Periodic minorants for the fluxonium potential 4φ² − 16 cos φ − 8 cos 2φ

A Josephson junction shunted by an inductor, at zero flux, has H = 4n² + V in units of its charging energy, with V = 4φ² − 16 cos φ − 8 cos 2φ. Here n = −i d/dφ, and φ runs over the whole line. Bound the two lowest levels, E₀ and E₁.

Bounds, including those on π² and E₁ − E₀, are rounded outwards (lower ones down, upper ones up). Gaps come from the printed numbers.

Replacing the cosines by −24 leaves an oscillator of frequency 8, so E₀ ≥ −20.00 and E₁ ≥ −12.00. To do better, take a whole number M, put z = cos(φ/M), and keep the first J of the positive terms in φ² = M²[2(1 − z) + (1/3)(1 − z)² + (4/45)(1 − z)³ + …], for |φ| ≤ πM. Neumann cuts at ±πM only lower the levels, so in each parity the lesser of the inner level and the least V outside is a lower bound. With M = 2, V > 132.8 outside, as π² > 9.8, and J = 1 gives V ≥ −64z⁴ + 32z² − 32z + 40 inside. The inner problem's lowest even and odd states ψ have the sign of a factor G, so μₜ = ∫zᵗGψ dφ are moments of a positive measure (Handy and Bessis). Write (H − E)Gh(z) = GR, with primes for d/dz. Then ∫GRψ dφ = 0 is their recursion.
For E₀, with G = 1 and μ₀ = 1:
  R = (z² − 1)h″ + zh′ + (−64z⁴ + 32z² − 32z + 40 − E)h
  −64μₜ₊₄ + 32μₜ₊₂ − 32μₜ₊₁ + [(t² + 40) − E]μₜ − t(t − 1)μₜ₋₂ = 0
  μ₄ = (40 − E − 32μ₁ + 32μ₂)/64
  μ₅ = (41μ₁ − Eμ₁ − 32μ₂ + 32μ₃)/64
  μ₆ = (36 − E − 32μ₁ + 120μ₂ − 2Eμ₂ − 64μ₃)/128
At E = −14.6,
  h = z⁶ − 3z⁵ + 3.6z⁴ − 2.2z³ + 0.78z² − 0.2z + 0.0369
  h′ = 6z⁵ − 15z⁴ + 14.4z³ − 6.6z² + 1.56z − 0.2
  h″ = 30z⁴ − 60z³ + 43.2z² − 13.2z + 1.56
  R = −64z¹⁰ + 192z⁹ − 198.4z⁸ + 12.8z⁷ + 251.88z⁶ − 411.6z⁵ + 317.1584z⁴ − 111.28z³ + 10.0888z² + 0.8992z + 0.45474
R is positive for −1 < z < 1, with minimum 9.3×10⁻⁴ at z ≈ 0.903. As h > 0 too, the local energy E + R/h exceeds E, and E₀ > −14.6 (Barta).
For E₁, with G = sin(φ/4) and μ₀ = 1:
  R = (z² − 1)h″ + (2z + 1)h′ + (−64z⁴ + 32z² − 32z + 40.25 − E)h
  −64μₜ₊₄ + 32μₜ₊₂ − 32μₜ₊₁ + [0.25(4t² + 4t + 161) − E]μₜ + tμₜ₋₁ − t(t − 1)μₜ₋₂ = 0
  μ₄ = (161 − 4E − 128μ₁ + 128μ₂)/256
  μ₅ = (4 + 169μ₁ − 4Eμ₁ − 128μ₂ + 128μ₃)/256
  μ₆ = (145 − 4E − 112μ₁ + 498μ₂ − 8Eμ₂ − 256μ₃)/512
At E = 3.4,
  h = z⁸ − 2z⁷ + z⁶ + 0.5z⁵ − 0.5z⁴ − 0.03z³ + 0.16z² − 0.073z + 0.0154
  h′ = 8z⁷ − 14z⁶ + 6z⁵ + 2.5z⁴ − 2z³ − 0.09z² + 0.32z − 0.073
  h″ = 56z⁶ − 84z⁵ + 30z⁴ + 10z³ − 6z² − 0.18z + 0.32
  R = −64z¹² + 128z¹¹ − 32z¹⁰ − 128z⁹ + 236.85z⁸ − 191.78z⁷ − 33.39z⁶ + 143.137z⁵ − 50.8306z⁴ − 20.9215z³ + 15.5948z² − 2.82885z + 0.17449
R is positive for −1 < z < 1, with minimum 9.1×10⁻⁴ at z ≈ 0.858. Also h > 0, so E₁ > 3.4.

The table has the best bounds found for other M and J too, each with an exactly checked h. Diagonalization guides the choice of M, E and the highest moment, and the times leave out the lower orders run first. The gap is from E₀'s lower bound to its best upper bound, which is given below, relative to E₁ − E₀ ≈ 18.4.

M | J | highest moment in either parity | E₀ ≥ | E₁ ≥ | gap | seconds
2 | 1 | 20 | −14.089 | 4.234 | 7.1×10⁻⁴ | 0.4
2 | 2 | 24 | −14.07640 | 4.3106 | 2.7×10⁻⁵ | 0.6
3 | 1 | 32 | −14.0815 | 4.279 | 3.0×10⁻⁴ | 1
3 | 3 | 40 | −14.0759149 | 4.315639 | 2.0×10⁻⁷ | 2
4 | 4 | 40 | −14.07591147 | 4.3156841 | 1.1×10⁻⁸ | 3
5 | 8 | 48 | −14.0759141 | 4.31568711 | 1.5×10⁻⁷ | 5

For M = 3 and J = 3 the potential is −256z⁶ + 384z⁴ − 67.2z³ − 122.4z² − 57.6z + 95.2. Moments up to z⁸, z¹², z¹⁶, z²⁰, z²⁴ and z³² give E₀ ≥ −18.3, −14.63, −14.122, −14.0793, −14.07613 and −14.0759149.

From above, a Gaussian of variance v, and φ times it, have the energies
  1/v + 4v − 16 exp(−0.5v) − 8 exp(−2v)
  3/v + 12v − 16(1 − v) exp(−0.5v) − 8(1 − 4v) exp(−2v)

oscillator states of each parity | v | E₀ ≤ | E₁ ≤
1 | 0.25 | −13.97 | 4.411
4 | 0.25 | −14.07579 | 4.31653
12 | 0.25 | −14.07591127 | 4.31568799
45 | 0.2 | −14.07591127 | 4.31568799

So the best bounds put the transition energy E₁ − E₀ in [18.39159838, 18.39159946].